Glauber dynamics of the Ising ferromagnet in a field on the stack of honeycomb layers

Every site of the stack of honeycomb layers (each site has 3 in-plane bonds and 2 interlayer bonds) has a spin + or −. A configuration's weight has a factor 3/2 per bond with equal spins and 2 per +. At rate 1 each site is redrawn given the rest. Bound the generator's least nonzero decay rate Δ, for all large periodic systems whose sides are multiples of 6 cells.

All bounds and ranges are rounded outwards (lower limits down, upper ones up). The percentage width comes from the printed bounds.

Dobrushin's bound. A one-site difference between two coupled copies heals at rate 1. It spreads to a neighbour no faster than its influence, the total variation by which it changes that neighbour's law. So Δ ≥ 1 − Σ influence. Throughout, outside neighbours are treated as independent, even if shared or adjacent, which only adds cases. A site's law, as one neighbour (the partner) changes, with one row for each value of its odds:
other neighbours | odds +:− without the partner | P(+) if the partner is +, − | influence (decimals rounded up)
in-plane bond:
in-plane ++, interlayer ++ | 81:8 | 243/259, 27/31 | 540/8029
in-plane ++, interlayer +− | 9:2 | 27/31, 3/4 | 15/124
in-plane ++, interlayer −− | 2:1 | 3/4, 4/7 | 5/28
in-plane +−, interlayer −− | 8:9 | 4/7, 16/43 | 60/301
in-plane −−, interlayer −− | 32:81 | 16/43, 64/307 | 0.1637
interlayer bond:
in-plane +++, interlayer + | 81:8 | 243/259, 27/31 | 540/8029
in-plane +++, interlayer − | 9:2 | 27/31, 3/4 | 15/124
in-plane ++−, interlayer − | 2:1 | 3/4, 4/7 | 5/28
in-plane +−−, interlayer − | 8:9 | 4/7, 16/43 | 60/301
in-plane −−−, interlayer − | 32:81 | 16/43, 64/307 | 0.1637
Here 1 − (3·60/301 + 2·60/301) gives Δ ≥ 1/301.

Pairs. Minus the generator is a sum H of projectors hₓ = 1 − (conditional average over site x), which commute unless adjacent, so H² ≥ H + Σ{h,h′} over bonds. Also {h,h′} ≥ −c(h + h′), with c the two sites' maximal correlation given the rest. The largest distinct values:
bond | their odds without each other | joint weights | c²
in-plane | 8:9, 8:9 | [[64,48], [48,81]] | 2880²/(112·129·112·129) = 3600/90601
interlayer | 8:9, 8:9 | [[64,48], [48,81]] | 2880²/(112·129·112·129) = 3600/90601
So the largest c on each bond equals the largest influence, and this gains nothing on Dobrushin.

The coefficient of h may depend on the other sites, which h leaves alone. An exact check shows {h,h′} + ah + a′h′ ≥ 0 with these a, listed by the site's odds without its partner, for partner +, −:
interlayer bond: 81:8 → 0.167, 0.006; 9:2 → 0.207, 0.036; 32:81 → 0.299, 0.167; 2:1 → 0.254, 0.089; 8:9 → 0.282, 0.134
in-plane bond: 81:8 → 0.167, 0.006; 9:2 → 0.207, 0.036; 32:81 → 0.299, 0.167; 2:1 → 0.254, 0.089; 8:9 → 0.282, 0.134
Over its bonds, a site's a add up, for example, to 2·0.036 + 3·0.254 = 0.834 amid in-plane +++, interlayer −−; 0.036 + 0.254 + 0.036 + 2·0.254 = 0.834 amid in-plane ++−, interlayer +−; 2·0.089 + 0.089 + 2·0.282 = 0.831 amid in-plane ++−, interlayer −−; 2·0.254 + 2·0.036 + 0.254 = 0.834 amid in-plane +−−, interlayer ++; 0.089 + 0.282 + 2·0.089 + 0.282 = 0.831 amid in-plane +−−, interlayer +−; 2·0.134 + 0.299 + 2·0.134 = 0.835 amid in-plane +−−, interlayer −−; 2·0.282 + 3·0.089 = 0.831 amid in-plane −−−, interlayer ++. The largest possible sum is 0.835, so Δ ≥ 0.165.

Clusters. A semidefinite program shares the products in H² among the bonds and the connected sets of k sites, so that each set's Σb{h,h′} + Σah is ≥ 0 for every boundary. Then Δ ≥ 1 − Σa, summed over the sets that contain a site.
k | shapes | boundary cases | Δ ≥ (each a constant) | Δ ≥ (each a depends on the neighbours) | unknowns in the latter | seconds
2 | 2 | 30 | 0.00332 | 0.169 | 20 | 0.03
3 | 3 | 250 | 0.0287 | 0.210 | 107 | 0.5
4 | 10 | 2301 | 0.0630 | 0.256 | 383 | 19
Without the positive products of non-neighbours, k = 4 gives 0.198.

Upper bound. Δ ≤ ⟨H²⟩/⟨H⟩ for any test function. Take Σεₓuₓ, with u = 1, −1 on +, − and ε of one sign. With dₓ = hₓuₓ, the ratio is 1 + 2Σ_bonds Re(ε*ε′)⟨dd′⟩/Σ_sites |ε|²⟨d²⟩. Each average lies between its extremes over all boundary conditions of a surrounding patch:
patch | ⟨d²⟩ | ⟨dd′⟩ in-plane | ⟨dd′⟩ interlayer | Δ ≤
10 sites (0.03 s) | 0.319 to 0.817 | −0.147 to −0.026 | −0.145 to −0.026 | 0.841
14 sites (0.05 s) | 0.328 to 0.758 | −0.133 to −0.027 | −0.131 to −0.027 | 0.822
20 sites (0.8 s) | 0.337 to 0.689 | −0.113 to −0.028 | −0.112 to −0.028 | 0.797
Per cell, the last is 1 + (−6·0.028 − 4·0.028)/(2·0.689). So 0.256 ≤ Δ ≤ 0.797, a width of 68% of the upper bound.